A colour centre with 7 nuclei, in a field

An electron spin 1/2 has H = 300 Sᶻ + Σ A S·I (model values, MHz) with 1 × ²⁹Si (I = 1/2, A = 40), 3 × ¹³C (I = 1/2, A = 8) and 3 × ¹³C (I = 1/2, A = −24). Bound the lowest energy E at M = Sᶻ + Σ Iᶻ = 0 and 2.

Bounds are rounded outwards (lower ones down, upper ones up), and the pieces' minima and the coefficients in Hψ/ψ are rounded down. Gains and percentages come from the printed bounds.

A star of bonds has no sign problem, so by Perron–Frobenius each group's total spin K is maximal in the lowest state, K = (1/2, 3/2, 3/2). Give each a piece A S·K + βSᶻ − μm, with m = Sᶻ + Kᶻ. These sum to H − μM if Σβ = 300 + 2μ, and then E ≥ μM + the sum of their minima. Their lower Breit–Rabi levels are −A/4 − μm − ½√(A²(K+½)² + 2Aβm + β²), or AK/2 ± β/2 − μm in the stretched states m = ±(K+½). With μ = 0, β = (229, 71, 0) gives E ≥ −126.234 − 42.103 − 18.000 = −186.337 at every M.

Barta's bound is E ≥ min Hψ/ψ for any ψ > 0, with the off-diagonal elements made negative. View a group as 2K qubits with n up, and take ψ = Π zⁿ. To the diagonal energy, flip-flops add −Σ|A|z(2K − n)/2 with the electron up, and −Σ|A|n/(2z) with it down.

M = 0. The basis state Sᶻ = −1/2, Kᶻ = (1/2, 3/2, −3/2) gives E ≤ −(300 + 40×1/2 + 8×3/2 + 24×3/2)/2 = −184. With μ = −3.7 the minima are:
  A = 40, β = 232, at m = 0: −10 − ½√(40² + 232²) ≥ −127.712
  A = 8, β = 72.6, at m = 1: −2 + 3.7 − ½√(16² + 1161.6 + 72.6²) ≥ −39.192
  A = −24, β = −12, at m = −2 (stretched): −18 + 6 − 7.4 ≥ −19.400
So E ≥ −127.712 − 39.192 − 19.400 = −186.304. With z = (9.48, 9.48, 1), Hψ/ψ is at least:
  electron up, Σn = 3: −187.36 + 209.6n₁ + 41.92n₂, least at (0, 0, 3): −187.36
  electron down, Σn = 4: −152 − 22.11n₁ − 4.422n₂, least at (1, 3, 0): −187.376
So E ≥ −187.376 by Barta. Diagonalizing 14 states certifies [−185.33220, −185.33219], with ⟨Kᶻ⟩ ≈ (0.50, 1.50, −1.50).

M = 2. The basis state Sᶻ = −1/2, Kᶻ = (1/2, 3/2, 1/2) gives E ≤ −(300 + 40×1/2 + 8×3/2 − 24×1/2)/2 = −160. With μ = 12.4 the minima are:
  A = 40, β = 131, at m = 0: −10 − ½√(40² + 131²) ≥ −78.486
  A = 8, β = 36.8, at m = 1: −2 − 12.4 − ½√(16² + 588.8 + 36.8²) ≥ −37.847
  A = −24, β = 157, at m = 0: 6 − ½√(48² + 157²) ≥ −76.087
So E ≥ −78.486 − 37.847 − 76.087 + 24.8 = −167.62. With z = (7.885, 32.79, 12.26), Hψ/ψ is at least:
  electron up, Σn = 5: −840.54 + 177.7n₁ + 135.16n₂ + 135.12n₃, least at (0, 2, 3): −164.86
  electron down, Σn = 6: −152 − 22.537n₁ − 4.122n₂ + 11.021n₃, least at (1, 3, 2): −164.861
So E ≥ −164.861 by Barta. Diagonalizing 8 states certifies [−163.2569, −163.2568], with ⟨Kᶻ⟩ ≈ (0.49, 1.50, 0.50).

Each bound's distance from the upper end of E's enclosure, relative to that end's gain below the basis state. The last two bounds optimize a log ψ that is quadratic in the n's:
M | gain | pieces | Barta | quadratic, lower | quadratic, upper
0 | 1.33219 | 73% | 153% | −185.33221 (<0.01%) | −185.33219 (<0.01%)
2 | 3.2568 | 134% | 49% | −163.2569 (<0.01%) | −163.2568 (<0.01%)